Vibrational levels v = 0 to 6 of ²⁹Si¹²⁷I

The ²Π state of ²⁹Si¹²⁷I, not rotating and with electron spin ignored, is modelled in cm⁻¹ on the whole line by

H = −1.208 d²/dx² + V, V = 25820y² − 300y³ + 2200y⁴ + 1300y⁵ + 500y⁶, y = 1 − e⁻ˣ < 1.

Here x = 1.3(r − 2.457) for a bond length r in Å, and the reduced mass 23.59 u gives the kinetic coefficient K = 1.208. V was fitted to CCSD(T)/def2-TZVPP energies from 2.23 to 2.82 Å (rms error 0.2 cm⁻¹ about its unrounded minimum) and made to keep a single well outside that range; the rounded numbers define H.

Enclose the eigenvalues E₀ < … < E₆. Could a single Morse curve have these 7 levels? All claims are about this model, not about experiment.

Bounds, including derived ones and any figure marked "at least", are rounded outwards (lower ones down, upper ones up). Unless stated otherwise, widths and differences come from the printed numbers.

A lower bound on E₆ from a trial function needs one on E₇ first. The Morse curve M = 26000y² − 7 lies under V, since V − M ≈ 7 − 180y² − 300y³ + 2200y⁴ + 1300y⁵ + 500y⁶ is never negative for y ≤ 1 (Sturm's theorem). Its levels, 354.446(v + ½) − 1.208(v + ½)² − 7, are lower bounds by the min–max principle: E₀ ≥ 169.9, E₁ ≥ 521.9, E₂ ≥ 871.5, E₃ ≥ 1218.7, E₄ ≥ 1563.5, E₅ ≥ 1905.9, E₆ ≥ 2245.8 and E₇ ≥ 2583.3.

As trial functions take φ_v = exp(−(146.17 − v)x − 146.7e⁻ˣ) L_v^(292.34 − 2v)(293.4e⁻ˣ), with L a Laguerre polynomial. They are the eigenfunctions of a Morse curve close to 25997(y − 0.000204)², and their mean energies ε and variances σ² are rational. Kato's inequalities, ε − σ²/(β − ε) ≤ E_v ≤ ε + σ²/(ε − α) for E_(v−1) ≤ α < ε < β ≤ E_(v+1), pass each level's best bound so far to its neighbour. Going down, the first step is 2250.81144 − 5.4504/(2583.3 − 2250.81144) for E₆. Going up from E₀ ≤ 176.3810, the first step is 527.45075 + 1.134/351.06975 for E₁.

v | ε | σ² | lower | upper
0 | 176.38095 | 0.6198 | 176.3791 | 176.3810
1 | 527.45075 | 1.134 | 527.4475 | 527.4540
2 | 876.37964 | 1.645 | 876.3748 | 876.3844
3 | 1223.17402 | 1.980 | 1223.1682 | 1223.1798
4 | 1567.84010 | 2.294 | 1567.8334 | 1567.8468
5 | 1910.38395 | 3.127 | 1910.3747 | 1910.3931
6 | 2250.81144 | 5.4504 | 2250.7950 | 2250.8275

Lehmann's method uses all functions at once: if (H − λ)(H − 2583.3) is negative on a j-dimensional space, at least j levels lie between λ and 2583.3, and as at most 7 lie below that, E_(7−j) > λ. Take exp(−(140.17 + k)x − 146.7e⁻ˣ) for k = 0, …, N − 1, which span φ₀ to φ₆ at N = 7. With Ritz values from above, the widths for some of the levels, in parts per million of the fundamental (351.1 cm⁻¹), are as follows. The first row is the table above, and the others are taken before rounding. Only the first row's time includes optimizing the exponents.

functions | E₀ | E₁ | E₃ | E₄ | E₅ | E₆ | time
one each | 5.4 | 19 | 33 | 38 | 52 | 93 | 800 ms
N = 7 | <0.001 | 0.0034 | 1.4 | 3.7 | 10 | 43 | 7 ms
N = 11 | <0.001 | <0.001 | <0.001 | <0.001 | <0.001 | 2.3 | 10 ms
N = 15 | <0.001 | <0.001 | <0.001 | <0.001 | <0.001 | <0.001 | 20 ms

To these digits no ε falls below its level, though only that of φ₀ is an upper bound in general. The best of these enclosures for ²⁹Si¹²⁷I, rounded outwards, are:

v | E_v | E_v − 2E_(v−1) + E_(v−2)
0 | [176.37986, 176.37987] | –
1 | [527.44972, 527.44973] | –
2 | [876.37911, 876.37912] | [−2.14049, −2.14045]
3 | [1223.17400, 1223.17401] | [−2.13452, −2.13448]
4 | [1567.84010, 1567.84011] | [−2.12881, −2.12877]
5 | [1910.38286, 1910.38287] | [−2.12336, −2.12332]
6 | [2250.80745, 2250.80746] | [−2.11819, −2.11815]

A Morse spectrum has equal second differences, so these levels are not one. Extrapolating it from the lowest three gives 15E₂ − 24E₁ + 10E₀ for v = 6. That lies in [2250.69173, 2250.69222], and is too low by at least 0.11 cm⁻¹.

Gaps and ratios use the printed bounds unless stated. Intermediate decimals and uncertified values are each rounded from full precision.